Diffusion coefficient of an exclusion process with longer or concerted jumps

Each site of an infinite chain is empty (0) or holds a particle (1). Strings of adjacent sites change at these rates:
0100 ⇌ 0010: 1 both ways
0101 ⇌ 0011: 2 both ways
1100 ⇌ 1010: 2 both ways
1101 ⇌ 1011: 1 both ways
1110 ⇌ 0111: 1 both ways
In equilibrium the sites are independent, and 0, 1 have probabilities 3/4, 1/4. Particles are conserved, so there is no gap: if nothing else is conserved, hydrodynamics predicts that a wave of small wave number k relaxes at the rate Dk². Bound the Green–Kubo coefficient D.

Bounds are rounded outwards (lower ones down, upper ones up). Percentages come from the printed bounds, and the one after “at least” is rounded down.

The density is 1/4, and the particle number's variance per site is χ = 3/16. By the Varadhan–Spohn formula, Dχ is the infimum of ΣPc(d + δG)². The sum is over the forward moves, of probability P, rate c and particle displacement d, and δG is the change in any weighted count G of local patterns. G = 0 gives Dχ ≤ (27/256) + (9/256)(2) + (9/256)(2) + (3/256) + (3/256)(9) = 93/256, so D ≤ 31/16.

Upper bounds. Let N count a pattern, with * for any site. Scaling one count optimally removes b²/A, where b = ΣPc·d·δG and A = ΣPc·δG². For G = N(1*11) − N(11*1), the flux Pc, in units of 1/1048576, splits by (d, δG) as (1, −1): 60480, (1, 0): 181344, (1, 1): 24192, (1, 2): 4320, (3, −2): 243, (3, −1): 2484, (3, 0): 6834, (3, 1): 2484, (3, 2): 243. The distinct gains from a pattern of up to 4 sites that contains no 0, alone or less its mirror image:
G | b | A | D ≤
N(1*11) | −27/2048 | 0.05301 | 1.921
N(1*11) − N(11*1) | −27/1024 | 0.1038 | 1.902

Lower bounds. Take other reversible rates a, of either sign, on the same moves, such that forward minus backward rates in a window equal h(window less its last site) − h(window less its first). Then ΣPa·δG = 0 for every G, and Cauchy–Schwarz gives Dχ ≥ (ΣPad)²/Σ(Pa²/c).
With each rule padded to 4 sites, take a = 3 for 0100→0010, 4 for 0101→0011, 4 for 1100→1010, 5 for 1101→1011, 8 for 1110→0111. Then h = 3[*1*] + [*11] − [1*1] + [11*] + 8[111], where brackets test a pattern. So Dχ ≥ (15/16)²/(327/128), and D ≥ 200/109.
With each rule padded to 6 sites, take a = 6 for 001000→000100, 7 for 001001→000101, 7 for 101000→100100, 8 for 101001→100101, 11 for 001010→000110, 8 for 001011→000111, 12 for 101010→100110, 9 for 101011→100111, 11 for 011000→010100, 12 for 011001→010101, 8 for 111000→110100, 9 for 111001→110101, 12 for 011010→010110, 8 for 011011→010111, 8 for 111010→110110, 4 for 111011→110111, 18 for 011100→001110, 19 for 011101→001111, 19 for 111100→101110, 20 for 111101→101111. Then h = 6[**1**] + [**1*1] + 5[**11*] − 4[**111] − [*1**1] − 4[*1*1*] + 4[*1*11] + 5[*11**] + 14[*111*] + [*1111] − [1**1*] + [1*1**] − [1*111] + 4[11*1*] + [11*11] − 4[111**] − [111*1] + [1111*]. So Dχ ≥ (561/256)²/(28047/2048), and D ≥ 1.870.

Optimizing over all patterns, or all such rates, within a window:
sites | independent choices of a | D ≥ | D ≤ | seconds
2 | – | – | 1.938 | <0.01
3 | – | – | 1.938 | <0.01
4 | 3 | 1.835 | 1.9018 | 0.01
5 | – | – | 1.90093 | 0.1
6 | 6 | 1.871 | 1.90055 | 0.08
7 | – | – | 1.90047 | 0.3
8 | 16 | 1.8988 | 1.90046 | 2
10 | 54 | 1.90014 | – | 1

So 1.90014 ≤ D ≤ 1.90046, a width of 0.017% of the upper bound. The uncorrelated estimate G = 0 is too high by at least 1.9%. With the same rates at other densities (a on 8 sites, G on 7):
density | bound from G = 0 | D ≥ | D ≤
1/28 | 1.081 | 1.078 | 1.079
1/10 | 1.270 | 1.260 | 1.261
1/2 | 3.750 | 3.683 | 3.690
3/4 | 6.438 | 6.399 | 6.405